A spin-7 Bose gas with collision energies 5, 5, 1, 6, 1, 8, 0, 4: bounds for all particle numbers

N bosons of spin f = 7 share one spatial mode, so each has 15 states. With n_F the number of pairs of total spin F = 0, 2, 4, 6, 8, 10, 12, 14,
H = 5 n₀ + 5 n₂ + n₄ + 6 n₆ + n₈ + 8 n₁₀ + 4 n₁₄.
Bound the ground-state energy E_N for every N, and the energy per pair e = lim 2E_N/N².

Bounds are rounded outwards (lower ones down, upper ones up), and the certificate's constant and x_F terms down. Gaps and percentages come from the printed numbers, and pair fractions are rounded to sum to 1.

The energy per pair is linear in the fractions x_F of pairs with each F, and any condensate bounds it from above. In one Zeeman state the x_F are squared Clebsch–Gordan coefficients, and the energies are about 4 for |7⟩, 2.074 for |6⟩, 4.373 for |5⟩, 3.126 for |4⟩, 3.885 for |3⟩, 3.242 for |2⟩, 3.578 for |1⟩ and 3.631 for |0⟩. The lowest has x = (0, 0, 0, 0, 0, 0, 13/27, 14/27). Among all superpositions of two Zeeman states, the following have the two lowest interior minima. The state √p |6⟩ + √(1 − p) |1⟩ has at most (56/27) p² + 3.5785 (1 − p)² + (2924/1995) p(1 − p), which is at most 1.645 at p = 17/25. The state √p |6⟩ + √(1 − p) |0⟩ has at most (56/27) p² + 3.6310 (1 − p)² + 3.7456 p(1 − p), which is at most 2.054 at p = 0.897. Varying all 15 amplitudes gives e ≤ 1.596, with x ≈ (0, 0.0258, 0.0030, 0.0137, 0.2248, 0.0046, 0.4482, 0.2799).

For k = 1, …, 14, the rank-k multipole's square, N + 2 Σ R_k(F) n_F with the 6j symbol R_k(F) = 15{7 7 F; 7 7 k}, isn't negative. So G_k = Σ R_k(F) x_F ≥ −1/(N − 1), which tends to 0. Minimizing over the x_F under such conditions bounds e from below. Start from e ≥ 0 at x₁₂ = 1, and each time impose the violated one that gains most. Only the closest runners-up are named, and bounds come from the unrounded minima.
1. G₄ ≈ x₀ + 0.5079 x₂ − 0.1959 x₄ − 0.4307 x₆ + 0.0043 x₈ + 0.3929 x₁₀ − 0.1796 x₁₂ + 0.2583 x₁₄ is −0.180 there. Imposing G₄ ≥ 0 gives e ≥ 0.761, at x₀ ≈ 0.152 and x₁₂ ≈ 0.848. In its place, G₃ (which was −0.46) would give 0.520 and G₂ (which was −0.27) would give 0.344.
2. G₁₃ ≈ −x₀ − 0.0956 x₂ + 0.4796 x₄ + 0.2767 x₆ + 0.0569 x₈ + 0.0045 x₁₀ + 0.0001 x₁₂ + 4×10⁻⁷ x₁₄ is −0.152 there. Imposing G₁₃ ≥ 0 gives e ≥ 0.919, at x₀ ≈ 0.041, x₈ ≈ 0.715 and x₁₂ ≈ 0.244. In its place, G₉ (which was −0.074) would give 0.916, G₃ (which was −0.54) would give 0.884 and G₂ (which was −0.074) would give 0.861.
3. G₉ ≈ −x₀ + 0.4508 x₂ − 0.2781 x₄ + 0.2069 x₆ − 0.2348 x₈ + 0.3669 x₁₀ + 0.0921 x₁₂ + 0.0015 x₁₄ is −0.186 there. Imposing G₉ ≥ 0 gives e ≥ 1.136, at x₀ ≈ 0.010, x₂ ≈ 0.138, x₈ ≈ 0.400 and x₁₂ ≈ 0.452. In its place, G₁ (which was −0.20) would give 1.101.
4. G₃ = (−18564 x₀ − 12867 x₂ − 2549 x₄ + 6405 x₆ + 7890 x₈ + 81 x₁₀ − 8567 x₁₂ + 8281 x₁₄)/18564 is −0.144 there. Imposing G₃ ≥ 0 gives e ≥ 1.489, at x₂ ≈ 0.009, x₈ ≈ 0.205, x₁₂ ≈ 0.476 and x₁₄ ≈ 0.310. In its place, G₁ (which was −0.11) would give 1.205.
All 14 now hold. As Σ x_F = 1,
5 x₀ + 5 x₂ + x₄ + 6 x₆ + x₈ + 8 x₁₀ + 4 x₁₄ ≥ 1.4895 + 4.23 G₄ + 7.866 G₉ + 3.151 G₃ + 10.2975 x₀ + 2.9595 x₄ + 3.6181 x₆ + 1.9483 x₁₀,
so for every N, 1.4895 N(N − 1) − 15.247 N ≤ 2E_N ≤ 1.596 N(N − 1). This certificate is rounded.

Unrounded, the best condensate has, for k ≤ 8, G₁ ≈ 0.31, G₂ ≈ 0.018, G₃ ≈ 2.8×10⁻⁵, G₄ ≈ 0.0012, G₅ ≈ 0.047, G₆ ≈ 0.23, G₇ ≈ 0.22, G₈ ≈ 0.039. With its energy rounded up to 1.596, the excess of 0.1065 over 1.4895 comes from the certificate's terms (multiplier times value in the unrounded state), led by 3.6181·0.0137 for x₆ (47%), 7.866·0.00424 for G₉ (31%), 1.9483·0.00463 for x₁₀ (8%), 2.9595·0.00296 for x₄ (8%) and 4.23·0.00119 for G₄ (5%). The other 1% is rounding and smaller terms.

Any q of the bosons have at least the q-particle ground energy, so that energy per pair also bounds e. It can be taken for the plain H, or after subtracting the best multiples of the G_k.
q | levels | e ≥, plain | e ≥, with G_k | gap | time
2 | 8 | 0.000 | 1.489 | 5.7% | 2 ms
3 | 32 | 0.707 | 1.490 | 5.6% | 0.2 s
4 | 126 | 0.972 | 1.492 | 5.5% | 0.6 s
Gaps are shares of 209/60 − 1.596, the gain over the mean pair energy. So 1.492 ≤ e ≤ 1.596, with the lower bound from the row q = 4, whose own certificate isn't printed. With the energy capped at that upper bound, the linear program proves that the optimal condensate has x₀ ≤ 0.006 and a spin per boson, √(56 G₁), of 3.19 to 5.05.

At finite N, the bounds on E_N are:
N | ≥ (same certificate) | ≥ (linear program at this N) | ≤ (diagonalization) | ≤ (condensate)
4 | −21.6 | 0.8 | 5.9 | 9.6
5 | −23.3 | 2.6 | 11.6 | 16.0
6 | −23.4 | 5.4 | 19.0 | 24.0
8 | −19.3 | 13.2 | 38.2 | 44.7